A lower bound worked in full for HNCHCl, (4e, 4o)

The model geometry is planar Cs, with these bond lengths in Å: C–N 1.25; C–Cl 1.76; N–H1 1.02; C–H2 1.09. Angles: Cl–C–N 127°, H2–C–N 122°, H1–N–C 114°. Dihedral: Cl–C–N–H1 0°. H is the Coulomb Hamiltonian of 4 electrons in the 4 natural orbitals of a ¹A′ CASSCF/cc-pVDZ solution, with 14 inner orbitals (12 a′, 2 a″) kept full.

Orbitals (Cs labels; main atomic weights):
1 (a′): σ(C–H2); H2 1s 43%, C 2p 37%
2 (a″): π(C–N); N 2p 55%, C 2p 44%
3 (a″): π*(C–N); C 2p 53%, N 2p 45%
4 (a′): σ*(C–H2); H2 1s 54%, C 2p 21%

With E_pq = Σ_σ a†_pσ a_qσ, and leaving out the constant energy of the nuclei and inner orbitals, H = Σ h_pq E_pq + ½ Σ (pq|rs)(E_pq E_rs − δ_qr E_ps). The integrals below, rounded to whole millihartrees (mEh), define this finite model, whose lower bounds say nothing about the continuum. Those not related to them by permutation symmetry are zero.
h₁₁ = −2164, h₂₂ = −1721, h₃₃ = −1448, h₄₄ = −1249, h₁₄ = 163, h₂₃ = 138
(11|11) = 712, (22|22) = 513, (33|33) = 545, (44|44) = 709, (11|22) = 372, (11|33) = 418, (11|44) = 683, (22|33) = 514, (22|44) = 370, (33|44) = 419
(12|12) = 16, (13|13) = 29, (14|14) = 170, (23|23) = 158, (24|24) = 12, (34|34) = 24
(11|14) = −21, (11|23) = −105, (12|13) = −20, (12|24) = −12, (12|34) = 16, (13|24) = 16, (13|34) = −23, (14|22) = −76, (14|23) = 39, (14|33) = −96, (14|44) = −9, (22|23) = 45, (23|33) = 23, (23|44) = −110, (24|34) = −16

Enclose its lowest singlet energy E by a trial state and a certificate short enough to check.

Energy bounds are rounded outwards (lower ones down, upper ones up), and floors on eigenvalues and the certificate's constant are rounded down. Gaps come from the printed energies.

The determinant Φ with occupations |2200⟩ has E₀ = 2h₁₁ + 2h₂₂ + (11|11) + (22|22) + 4(11|22) − 2(12|12) = −5089. These orthogonal functions have its spin:
E₃₂²Φ/2, with coupling to Φ (23|23) = 158, lies −2h₂₂ + 2h₃₃ − (22|22) + (33|33) − 4(11|22) + 4(11|33) + 2(12|12) − 2(13|13) = 736 above it
E₄₁²Φ/2, with coupling to Φ (14|14) = 170, lies −2h₁₁ + 2h₄₄ − (11|11) + (44|44) − 4(11|22) + 4(22|44) + 2(12|12) − 2(24|24) = 1827 above it
E₃₂E₄₁Φ, with squared norm 4 and coupling to Φ −2(13|24) + 4(14|23) = 124
E₃₁²E₄₂²Φ/4, with coupling to Φ 0
On Φ and these, H − E₀ has the lower triangle [0; 158, 736; 170, 0, 1827; 124, 124, 124, 6282; 0, 170, 158, 124, 2577]. The coefficients 1, −0.2, −0.09, −0.01, 0.02 give E ≤ −5089 − 51.6415/1.0489 ≤ −5138.23. Full CI, which is numerically exact, gives E ≤ −5139.984, so the correlation energy E₀ − E is 50.984 mEh.

On 4 electrons, H is a sum over pairs of K = (h + h′)/3 + v, where h and h′ act on the pair's two electrons and v is their repulsion. A singlet has on average 3 singlet and 3 triplet pairs. Each costs at least K's lowest eigenvalue for its spin (the D condition). The normalized pair 11 has 2×(−2164)/3 + 712 = −730.7, and 12 has (−2164 − 1721)/3 + 372 ± 16. Here are K's blocks, as rounded lower triangles, each with a floor on its eigenvalues that was proved by exact elimination.
Singlet 11, 14, 22, 23, 33, 44: [−730.7; 47.1, −284.7; 16.0, −17.0, −634.3; −28.3, 32.0, 128.7, −384.3; 29.0, −32.5, 158.0, 97.6, −420.3; 170.0, 64.1, 12.0, −22.6, 24.0, −123.7] ≥ −782.9
Singlet 12, 13, 24, 34: [−907.0; −79.0, −757.0; −33.7, 55.0, −608.0; 55.0, −64.7, −80.0, −456.0] ≥ −942.5
Triplet 12, 13, 24, 34: [−939.0; −39.0, −815.0; 9.7, −23.0, −632.0; −23.0, 18.7, −48.0, −504.0] ≥ −950.9
Triplet 14: at least −624.7
Triplet 23: at least −700.4
So E ≥ −3×942.5 − 3×950.9 = −5680.2, a gap of 1060% of the correlation energy.

Holes give the Q condition. The full shell has the Fock elements F₁₁ = −2164 + 712 + 2×372 − 16 + 2×418 − 29 + 2×683 − 170 = 1279, F₂₂ = −1721 + 513 + 2×372 − 16 + 2×514 − 158 + 2×370 − 12 = 1118, F₃₃ = −1448 + 545 + 2×418 − 29 + 2×514 − 158 + 2×419 − 24 = 1588, F₄₄ = −1249 + 709 + 2×683 − 170 + 2×370 − 12 + 2×419 − 24 = 2198, F₁₄ = −176 and F₂₃ = −188, and the energy tr(h + F) = −399. Its 4 holes have −F for h and the same repulsion, and form 3 singlet and 3 triplet pairs.
Singlet 11, 14, 22, 23, 33, 44: [−140.7; 53.3, −306.0; 16.0, −17.0, −232.3; −28.3, 32.0, 152.3, −230.0; 29.0, −32.5, 158.0, 121.2, −513.7; 170.0, 70.2, 12.0, −22.6, 24.0, −756.3] ≥ −809.1
Singlet 12, 13, 24, 34: [−411.0; −62.3, −508.7; −29.3, 55.0, −723.3; 55.0, −60.3, −63.3, −819.0] ≥ −855.9
Triplet 12, 13, 24, 34: [−443.0; −22.3, −566.7; 5.3, −23.0, −747.3; −23.0, 14.3, −31.3, −867.0] ≥ −876.0
Triplet 14: −646.0
Triplet 23: −546.0
So E ≥ −399 − 3×855.9 − 3×876.0 = −5594.7, a gap of 892%.

Subtracting squares first does better. Let γ_pq = ⟨E_pq⟩ and Γ_pq,rs = Σ_στ ⟨a†_pσ a†_qτ a_sτ a_rσ⟩ = Γ_qp,sr = Γ_rs,pq in a real state, so that ⟨H⟩ = Σ h_pq γ_pq + ½ Σ (pr|qs) Γ_pq,rs. ‖B‖² is ⟨B†B⟩ summed over any spin components, P†_pq = a†_p↑a†_q↓ + a†_q↑a†_p↓ (one term if p = q), and σ_pq = a†_p σ a_q with Pauli's matrices.
s₁ = ‖P†₂₂ + 0.55P†₂₃ + 0.2P†₃₃‖² = 1.645 − 1.3025γ₂₂ − 0.3425γ₃₃ − 1.32γ₂₃ + 0.5Γ₂₂,₂₂ + 0.3025Γ₂₃,₂₃ + 0.3025Γ₂₃,₃₂ + 0.02Γ₃₃,₃₃ + 1.1Γ₂₂,₂₃ + 0.2Γ₂₂,₃₃ + 0.22Γ₂₃,₃₃
s₂ = ‖P†₁₄ + 0.54P†₁₁ + 0.04P†₄₄‖² = 2.2932 − 1.2916γ₁₁ − 1.0016γ₄₄ − 1.16γ₁₄ + 0.1458Γ₁₁,₁₁ + Γ₁₄,₁₄ + Γ₁₄,₄₁ + 0.0008Γ₄₄,₄₄ + 1.08Γ₁₁,₁₄ + 0.0216Γ₁₁,₄₄ + 0.08Γ₁₄,₄₄
s₃ = ‖P†₁₁ − 0.15P†₂₃ + 0.1P†₄₄‖² = 1.055 − γ₁₁ − 0.0225γ₂₂ − 0.0225γ₃₃ − 0.01γ₄₄ + 0.5Γ₁₁,₁₁ + 0.0225Γ₂₃,₂₃ + 0.0225Γ₂₃,₃₂ + 0.005Γ₄₄,₄₄ − 0.3Γ₁₁,₂₃ + 0.1Γ₁₁,₄₄ − 0.03Γ₂₃,₄₄
s₄ = ‖E₁₃ − 0.28E₁₂ − 0.28E₄₃‖² = 0.0784γ₂₂ + 1.0784γ₃₃ − 0.56γ₂₃ + 0.0784Γ₁₂,₂₁ + Γ₁₃,₃₁ + 0.0784Γ₃₄,₄₃ − 0.56Γ₁₂,₃₁ + 0.1568Γ₁₃,₂₄ − 0.56Γ₁₃,₃₄
s₅ = ‖E₁₄ + 0.52E₂₃ + 0.16E₃₂ + 0.12E₄₁‖² = 0.0144γ₁₁ + 0.0256γ₂₂ + 0.2704γ₃₃ + γ₄₄ + 1.0144Γ₁₄,₄₁ + 0.296Γ₂₃,₃₂ + 0.24Γ₁₁,₄₄ + 0.4448Γ₁₂,₄₃ + 1.0784Γ₁₃,₄₂ + 0.1664Γ₂₂,₃₃
s₆ = ‖σ₁₄ + 0.14σ₂₃ − 0.1σ₄₁ − 0.05σ₃₂‖² = 0.03γ₁₁ + 0.0075γ₂₂ + 0.0588γ₃₃ + 3γ₄₄ − 2.02Γ₁₄,₁₄ − 1.01Γ₁₄,₄₁ − 0.0442Γ₂₃,₂₃ − 0.0221Γ₂₃,₃₂ + 0.6Γ₁₁,₄₄ + 0.256Γ₁₂,₃₄ + 0.128Γ₁₂,₄₃ − 0.58Γ₁₃,₂₄ − 0.29Γ₁₃,₄₂ + 0.042Γ₂₂,₃₃
s₇ = ‖P†₂₂ + 0.43P†₁₁ + 0.22P†₃₃‖² = 1.2333 − 0.1849γ₁₁ − γ₂₂ − 0.0484γ₃₃ + 0.09245Γ₁₁,₁₁ + 0.5Γ₂₂,₂₂ + 0.0242Γ₃₃,₃₃ + 0.43Γ₁₁,₂₂ + 0.0946Γ₁₁,₃₃ + 0.22Γ₂₂,₃₃
s₈ = ‖E₁₂ − 0.96E₃₄ + 0.52E₄₃ − 0.42E₂₁‖² = 0.1764γ₁₁ + γ₂₂ + 0.2704γ₃₃ + 0.9216γ₄₄ + 1.1764Γ₁₂,₂₁ + 1.192Γ₃₄,₄₃ − 0.84Γ₁₁,₂₂ + 1.8464Γ₁₃,₂₄ − 2.3568Γ₁₄,₂₃ − 0.9984Γ₃₃,₄₄
s₉ = ‖E₂₄ − 0.22E₂₁ − 0.21E₃₄‖² = 0.0484γ₁₁ + 1.0441γ₄₄ − 0.44γ₁₄ + 0.0484Γ₁₂,₂₁ + Γ₂₄,₄₂ + 0.0441Γ₃₄,₄₃ − 0.44Γ₁₂,₂₄ + 0.0924Γ₁₃,₂₄ − 0.42Γ₂₄,₄₃
s₁₀ = ‖E₁₄ + 0.1E₄₁ − 0.09E₃₃ + 0.05E₃₂‖² = 0.01γ₁₁ + 0.0025γ₂₂ + 0.0081γ₃₃ + γ₄₄ − 0.009γ₂₃ + 1.01Γ₁₄,₄₁ + 0.0025Γ₂₃,₃₂ + 0.0081Γ₃₃,₃₃ + 0.2Γ₁₁,₄₄ + 0.1Γ₁₂,₄₃ + 0.01Γ₁₃,₄₂ − 0.198Γ₁₃,₄₃ − 0.009Γ₂₃,₃₃

In ⟨H⟩ − 235.9s₁ − 91.5s₂ − 153.4s₃ − 71s₄ − 100s₅ − 117s₆ − 114.5s₇ − 44s₈ − 51s₉ − 165s₁₀, these coefficients change:
constant: −1.645×235.9 − 2.2932×91.5 − 1.055×153.4 − 1.2333×114.5 ≥ −900.94
γ₁₁: −2164 + 1.2916×91.5 + 153.4 − 0.0144×100 − 0.03×117 + 0.1849×114.5 − 0.1764×44 − 0.0484×51 − 0.01×165 ≈ −1888.08
γ₂₂: −1721 + 1.3025×235.9 + 0.0225×153.4 − 0.0784×71 − 0.0256×100 − 0.0075×117 + 114.5 − 44 − 0.0025×165 ≈ −1349.21
γ₃₃: −1448 + 0.3425×235.9 + 0.0225×153.4 − 1.0784×71 − 0.2704×100 − 0.0588×117 + 0.0484×114.5 − 0.2704×44 − 0.0081×165 ≈ −1481.93
γ₄₄: −1249 + 1.0016×91.5 + 0.01×153.4 − 100 − 3×117 − 0.9216×44 − 1.0441×51 − 165 ≈ −1865.62
γ₁₄: 326 + 1.16×91.5 + 0.44×51 = 454.58
γ₂₃: 276 + 1.32×235.9 + 0.56×71 + 0.009×165 ≈ 628.63
Γ₁₁,₁₁: 356 − 0.1458×91.5 − 0.5×153.4 − 0.09245×114.5 ≈ 255.37
Γ₁₂,₂₁: 16 − 0.0784×71 − 1.1764×44 − 0.0484×51 ≈ −43.8
Γ₁₃,₃₁: 29 − 71 = −42
Γ₁₄,₁₄: 683 − 91.5 + 2.02×117 = 827.84
Γ₁₄,₄₁: 170 − 91.5 − 1.0144×100 + 1.01×117 − 1.01×165 = −71.42
Γ₂₂,₂₂: 256.5 − 0.5×235.9 − 0.5×114.5 = 81.3
Γ₂₃,₂₃: 514 − 0.3025×235.9 − 0.0225×153.4 + 0.0442×117 ≈ 444.36
Γ₂₃,₃₂: 158 − 0.3025×235.9 − 0.0225×153.4 − 0.296×100 + 0.0221×117 − 0.0025×165 ≈ 55.76
Γ₂₄,₄₂: 12 − 51 = −39
Γ₃₃,₃₃: 272.5 − 0.02×235.9 − 0.0242×114.5 − 0.0081×165 ≈ 263.67
Γ₃₄,₄₃: 24 − 0.0784×71 − 1.192×44 − 0.0441×51 ≈ −36.26
Γ₄₄,₄₄: 354.5 − 0.0008×91.5 − 0.005×153.4 ≈ 353.66
Γ₁₁,₁₄: −42 − 1.08×91.5 = −140.82
Γ₁₁,₂₂: 16 − 0.43×114.5 + 0.84×44 ≈ 3.73
Γ₁₁,₂₃: −40 + 0.3×153.4 = 6.02
Γ₁₁,₃₃: 29 − 0.0946×114.5 ≈ 18.17
Γ₁₁,₄₄: 170 − 0.0216×91.5 − 0.1×153.4 − 0.24×100 − 0.6×117 − 0.2×165 ≈ 25.48
Γ₁₂,₂₄: −24 + 0.44×51 = −1.56
Γ₁₂,₃₁: −40 + 0.56×71 = −0.24
Γ₁₂,₃₄: 32 − 0.256×117 ≈ 2.05
Γ₁₂,₄₃: 78 − 0.4448×100 − 0.128×117 − 0.1×165 ≈ 2.04
Γ₁₃,₂₄: 32 − 0.1568×71 + 0.58×117 − 1.8464×44 − 0.0924×51 ≈ 2.77
Γ₁₃,₃₄: −46 + 0.56×71 = −6.24
Γ₁₃,₄₂: 78 − 1.0784×100 + 0.29×117 − 0.01×165 = 2.44
Γ₁₃,₄₃: −192 + 0.198×165 = −159.33
Γ₁₄,₂₃: 32 + 2.3568×44 ≈ 135.7
Γ₁₄,₄₄: −18 − 0.08×91.5 = −25.32
Γ₂₂,₂₃: 90 − 1.1×235.9 = −169.49
Γ₂₂,₃₃: 158 − 0.2×235.9 − 0.1664×100 − 0.042×117 − 0.22×114.5 ≈ 64.08
Γ₂₃,₃₃: 46 − 0.22×235.9 + 0.009×165 ≈ −4.41
Γ₂₃,₄₄: −32 + 0.03×153.4 ≈ −27.4
Γ₂₄,₄₃: −32 + 0.42×51 = −10.58
Γ₃₃,₄₄: 24 + 0.9984×44 ≈ 67.93
Sharing each, unrounded, among its equal moments gives new integrals, and a new K.
Singlet 11, 14, 22, 23, 33, 44: [−747.97; 7.57, −494.81; 3.73, −16.97, −736.87; 4.26, 83.85, 28.32, −443.59; 18.17, −32.53, 64.08, 145.05, −460.60; 25.48, 89.24, 12.00, −19.37, 67.93, −536.43] ≥ −751.39
Singlet 12, 13, 24, 34: [−750.89; −0.35, −747.34; −1.02, 2.61, −740.61; 2.05, −7.02, −10.52, −733.11] ≥ −751.39
Triplet 12, 13, 24, 34: [−663.30; −0.11, −663.34; −0.54, 0.17, −662.61; 0.00, 0.78, 0.06, −660.59] ≥ −663.61
Triplet 14, 23: [−351.97; 51.85, −555.11] ≥ −567.59
So E ≥ −900.94 − 3×751.39 − 3×663.61 = −5145.94, a gap of 12%, and with the short trial state −5145.94 ≤ E ≤ −5138.23.

What each square buys, with the weights optimized afresh each time:
square | E ≥ with those up to it | E ≥ with all but it
s₁ | −5346 | −5329.8
s₂ | −5281.3 | −5217.9
s₃ | −5233.9 | −5231.4
s₄ | −5217.5 | −5188.9
s₅ | −5211.8 | −5172.7
s₆ | −5202.9 | −5170.4
s₇ | −5198.5 | −5202.0
s₈ | −5157.3 | −5198.3
s₉ | −5151.2 | −5156.7
s₁₀ | −5145.3 | −5151.2

A semidefinite program over all squares of aa, a†a† and a†a (DQG) certifies −5141.99 (a gap of 3.9%, in 0.03 s). Adding T1 and T2′, the sums of two squares of cubic operators whose three-electron terms cancel, gives −5139.985 (within 0.002 mEh).